O(6) quantum rotors on the square lattice

Each site of the infinite square lattice has a unit vector n with 6 components, whose squared angular momentum L² has levels l(l + 4). A site has 4 neighbours.
H = ½ Σ L_i² − (3/2) Σ_⟨ij⟩ n_i·n_j.
Bound the ground-state energy per site, e.

Bounds are rounded outwards (lower ones down, upper ones up). Gaps come from the printed bounds.

Write the coupling as −3n·γn, where the matrix γ has 1/4 on bonds. Then −1 ≤ γ ≤ 1, and dropping L² gives e ≥ −3. Next give each bond the share |γ_ij| of its ends' kinetic energy. Its ground state is rotation invariant, and there it is |γ_ij| times the pendulum L² − 6 cos θ, with cos θ = n_i·n_j, which is tridiagonal on the zonal harmonics C_l, since cos θ C_l = ((l + 4)C_(l+1) + l C_(l−1))/(2l + 4). Its off-diagonal entries are negative, so putting any positive numbers in place of the C_l bounds it by the least ratio of a row's value to its C_l. Successive ratios C_l/C_(l−1) = 0.182, 0.119, 0.101, 1, 1, … give at least −1.092. The shares add up to ½ per site, so e ≥ −0.546.

Completing a square gives L_i² ≥ div F_i − F_i² for any tangent field F_i. For a matrix B = b(γ), let F_i be the part of (Bn)_i tangent to the sphere, and s = n_i·(Bn)_i. Then L_i² ≥ 5(B_ii − s) + s² − (Bn)_i², and s² − 5s ≥ −25/4. What is left of H is a quadratic form in unit vectors, which its extreme eigenvalue bounds, so
e ≥ (5/2) tr b − 25/8 − ½ max(b² + 6γ),
with the trace taken per site and the maximum over −1 ≤ γ ≤ 1. Closed walks give tr γ² = 4/4² = 1/4, tr γ⁴ = 36/4⁴ and tr γ⁶ = 400/4⁶, while tr γ = tr γ³ = tr γ⁵ = 0.
b = 2.88 − 1.04γ has tr b = 2.88 and b² + 6γ = 8.2944 + 0.0096γ + 1.0816γ² ≤ 9.386, so e ≥ −0.618.
b = 2.83 − 1.11γ − 0.29γ² has tr b = 2.7575 and b² + 6γ = 8.0089 − 0.2826γ − 0.4093γ² + 0.6438γ³ + 0.0841γ⁴ ≤ 8.045, so e ≥ −0.254.
b = 2.76 − 1.09γ − 0.28γ² − 0.12γ³ has tr b = 2.69 and b² + 6γ = 7.6176 − 0.0168γ − 0.3575γ² − 0.052γ³ + 0.34γ⁴ + 0.0672γ⁵ + 0.0144γ⁶ ≤ 7.618, so e ≥ −0.209.
The spherical model's b = √(7.42 − 6γ) has tr b ≥ 2.6595 by Gauss quadrature, so e ≥ −0.187.

From above, independent rotors with |ψ|² = exp(κ cos θ) have ⟨cos θ⟩ = m(κ) = I₃(κ)/I₂(κ) and energy (5/8)κm − 3m². No κ that was tried goes below 0. Let h = 6γn. The Jastrow state |ψ|² = exp(½β Σ n·h) has, by parts, the energy ((5/8)β − ½)⟨n·h⟩. Take β = 0.36. Given the neighbours, n·h has the mean |h|m(β|h|). As m(x)/x falls, |h| ≤ 6, and ⟨h²⟩ ≥ 9 by Griffiths' inequality, ⟨n·h⟩ ≥ (3/2)m(2.16) ≥ 0.4944, and e ≤ −0.135. Let |ψ|² be the distribution of the directions of Gaussian vectors, each component with covariance R = (6 + 3 − 6γ)^(−1/2). Their correlation ρ ≥ 0.09589 across bonds gives ⟨n_i·n_j⟩ = (75π/256)ρ ₂F₁(½, ½; 4; ρ²) ≥ 0.08830. The kinetic energy is ⅛ of the Fisher information under rotations, which forgetting the lengths can't raise. So it is at most (15/4)(R_ii (R⁻¹)_ii − 1) ≤ 0.1353, and e ≤ 0.1353 − 3 × 0.08830 ≤ −0.129.

The table collects the lower bounds, by the degree of b. Gaps to −0.135 are relative to the best trial state's |e|, 0.135.
method | e ≥ | gap | seconds
single bonds | −0.546 | 304% | –
degree 1 | −0.618 | 358% | 0.007
degree 2 | −0.254 | 88% | 0.009
degree 3 | −0.209 | 55% | 0.01
degree 5 | −0.189 | 40% | 0.01
degree 8 | −0.187 | 39% | 0.04
square root | −0.187 | 39% | 0.1
So −0.187 ≤ e ≤ −0.135. Second-order perturbation theory gives −(2 × 9/4)/30 ≈ −0.150, which isn't excluded. Spin waves give −3 + 5/2 × 2.347 ≈ 2.87, above a trial state.
The structure factor S(k) averages to n² = 1 over the zone. For k ≠ 0, reflection positivity caps each component's susceptibility at 1/ε, with ε = 6(1 − γ(k)), and its double commutator with H is 5/6. So S(k) ≤ ½√(30/ε), whose average is at most ½√30 × 0.525. That is 1.44, which doesn't prove long-range order.

With the coupling scaled, and the better lower bound's gap relative to the size of the upper bound:
factor | e ≥ (bonds) | e ≥ (square root) | e ≤ | state | gap
1/8 | −0.00938 | −0.00283 | −0.00233 | Jastrow | 21%
1/4 | −0.03728 | −0.01128 | −0.00930 | Jastrow | 21%
1/2 | −0.1462 | −0.0454 | −0.0364 | Jastrow | 25%
2 | −1.830 | −0.828 | −0.554 | Gaussian | 49%
4 | −5.34 | −3.40 | −2.65 | product | 28%
16 | −32.72 | −27.66 | −26.35 | product | 5.0%